Bottom of the lowest band, from local energies, in a hexagonal lattice with plane group p6

A particle in the infinite continuum has H = −∇² + V, where

V = 0.4 C₁ + 0.4 C₂ + 0.2 C₃
C₁ = cos x + cos y + cos(x − y)
C₂ = cos(2x − y) + cos(x − 2y) + cos(x + y)
C₃ = cos(3x − 2y) + cos(2x + y) + cos(x − 3y)

The coordinates are the phases bᵢ·r of the cell's reciprocal basis, so ∇² = ∂x² + ∂x∂y + ∂y², with energies in units of ħ²b₁²/2m. Reciprocal vectors G = (h, j) have integer entries, and |G|² = h² + hj + j². Bound the least energy E₀, which is measured from V's mean.

Bounds are rounded outwards (lower ones down, upper ones up). Percentages come from the printed numbers.

Term by term V ≥ −(0.4×3 + 0.4×3 + 0.2×3) = −3, and subdividing the cell proves V ≥ v = −1.01. To improve on E₀ ≥ −1.01, write H = (∇ + ∇S)†·(∇ + ∇S) + ε, with S real and periodic. Here ε = V + ∇²S − |∇S|² is the local energy of exp(−S). The first term is nonnegative and annihilates exp(−S), so min ε ≤ E₀ ≤ max ε (Barta).

Build S from C₁, C₂ and C₃. Each symmetrized wave C below has −∇²C = tC, so its coefficient in ∇Cᵢ·∇Cⱼ is that in CᵢCⱼ times (tᵢ + tⱼ − t)/2.

wave | t | size at most
C₁ | 1 | 3
C₂ | 3 | 3
C₃ | 7 | 3
C₄ = cos 2x + cos 2y + cos(2x − 2y) | 4 | 3
C₅ = cos(3x − y) + cos(2x − 3y) + cos(x + 2y) | 7 | 3
C₆ = cos 3x + cos 3y + cos(3x − 3y) | 9 | 3
C₇ = cos(4x − 2y) + cos(2x − 4y) + cos(2x + 2y) | 12 | 3
C₈ = cos(4x − y) + cos(3x − 4y) + cos(x + 3y) | 13 | 3
C₉ = cos(4x − 3y) + cos(3x + y) + cos(x − 4y) | 13 | 3
C₁₀ = cos 4x + cos 4y + cos(4x − 4y) | 16 | 3
C₁₁ = cos(5x − 3y) + cos(3x + 2y) + cos(2x − 5y) | 19 | 3
C₁₂ = cos(5x − y) + cos(4x − 5y) + cos(x + 4y) | 21 | 3
C₁₃ = cos(6x − 4y) + cos(4x + 2y) + cos(2x − 6y) | 28 | 3

C₁² = 3/2 + C₁ + C₂ + (1/2) C₄, so |∇C₁|² = 3/2 + (1/2) C₁ − (1/2) C₂ − (1/2) C₄
C₁C₂ = C₁ + C₄ + (1/2) C₅ + (1/2) C₃, so ∇C₁·∇C₂ = (3/2) C₁ − (3/4) C₅ − (3/4) C₃
C₁C₃ = (1/2) C₂ + (1/2) C₄ + (1/2) C₅ + (1/2) C₆ + (1/2) C₇ + (1/2) C₉, so ∇C₁·∇C₃ = (5/4) C₂ + C₄ + (1/4) C₅ − (1/4) C₆ − C₇ − (5/4) C₉
C₂² = 3/2 + C₂ + C₆ + (1/2) C₇, so |∇C₂|² = 9/2 + (3/2) C₂ − (3/2) C₆ − (3/2) C₇
C₂C₃ = (1/2) C₁ + (1/2) C₄ + (1/2) C₅ + (1/2) C₈ + (1/2) C₁₀ + (1/2) C₁₁, so ∇C₂·∇C₃ = (9/4) C₁ + (3/2) C₄ + (3/4) C₅ − (3/4) C₈ − (3/2) C₁₀ − (9/4) C₁₁
C₃² = 3/2 + C₃ + C₁₂ + (1/2) C₁₃, so |∇C₃|² = 21/2 + (7/2) C₃ − (7/2) C₁₂ − (7/2) C₁₃

For S = s₁C₁ + s₂C₂ + s₃C₃, ε has mean −1.5 s₁² − 4.5 s₂² − 10.5 s₃², and its terms include C₁ times 0.4 − s₁ − 0.5 s₁² − 3 s₁s₂ − 4.5 s₂s₃, C₂ times 0.4 − 3 s₂ + 0.5 s₁² − 2.5 s₁s₃ − 1.5 s₂² and C₃ times 0.2 − 7 s₃ + 1.5 s₁s₂ − 3.5 s₃².

The coefficients 0.4, 2/15 and 1/35 would make ∇²S cancel V. Tuned for a term-by-term estimate, S = 0.25 C₁ + 0.13 C₂ + 0.035 C₃ gives
ε = −0.1826625 + 0.000775 C₁ − 0.005975 C₂ − 0.0005375 C₃ + 0.0001 C₄ + 0.03755 C₅ + 0.029725 C₆ + 0.04285 C₇ + 0.006825 C₈ + 0.021875 C₉ + 0.01365 C₁₀ + 0.020475 C₁₁ + 0.0042875 C₁₂ + 0.0042875 C₁₃.
The waves add up to at most 0.5668 in size, so E₀ ≥ −0.750.

Tuned for the true minimum, S = 0.24 C₁ + 0.11 C₂ + 0.027 C₃ gives
ε = −0.1485045 + 0.038635 C₁ + 0.06445 C₂ + 0.0480485 C₃ + 0.00693 C₄ + 0.031905 C₅ + 0.02139 C₆ + 0.03111 C₇ + 0.004455 C₈ + 0.0162 C₉ + 0.00891 C₁₀ + 0.013365 C₁₁ + 0.0025515 C₁₂ + 0.0025515 C₁₃.
Subdivision proves −0.269 ≤ ε ≤ 0.73 everywhere.

Since min ε is concave in S, it can be maximized numerically, and then proved by subdivision. The listed waves join S in order of their terms' sizes in the last ε above. The shortfall is measured from the upper end of −0.178211 ≤ E₀ ≤ −0.178210, which Ritz's method and a Schur complement give in 453 fully symmetric functions (the ground state is positive, so it has that symmetry).

waves in S | rounded coefficients of C₁, C₂, C₃ | E₀ ≥ | relative shortfall | time
C₁, C₂ and C₃ | 0.24, 0.11, 0.027 | −0.2631 | 48% | 41 ms
+ C₅, C₇ | 0.24, 0.12, 0.030 | −0.2362 | 33% | 68 ms
+ C₆, C₉, C₁₁ | 0.24, 0.13, 0.034 | −0.2040 | 14% | 0.1 s
+ C₄, C₈, C₁₀, C₁₂, C₁₃ | 0.25, 0.12, 0.032 | −0.1829 | 2.6% | 0.4 s
+ 13 more from the previous row's ε | 0.25, 0.13, 0.033 | −0.17869 | 0.27% | 2.7 s

Add one wave to C₁, C₂ and C₃ and optimize again, for six of the ten others. C₅ with a rounded coefficient of 0.0026 gives E₀ ≥ −0.2431 (removing 24% of the shortfall), C₆ with 0.0020 gives −0.2470 (19%), C₉ with 0.0010 gives −0.2599 (3.8%) and C₁₁ with 0.00072 gives −0.2491 (16%). C₇ and C₁₀ each remove little or nothing.

Second-order perturbation theory gives −0.4²×(3/2)/1 − 0.4²×(3/2)/3 − 0.2²×(3/2)/7 ≈ −0.3286, which is provably too low, by about 84% of |E₀|.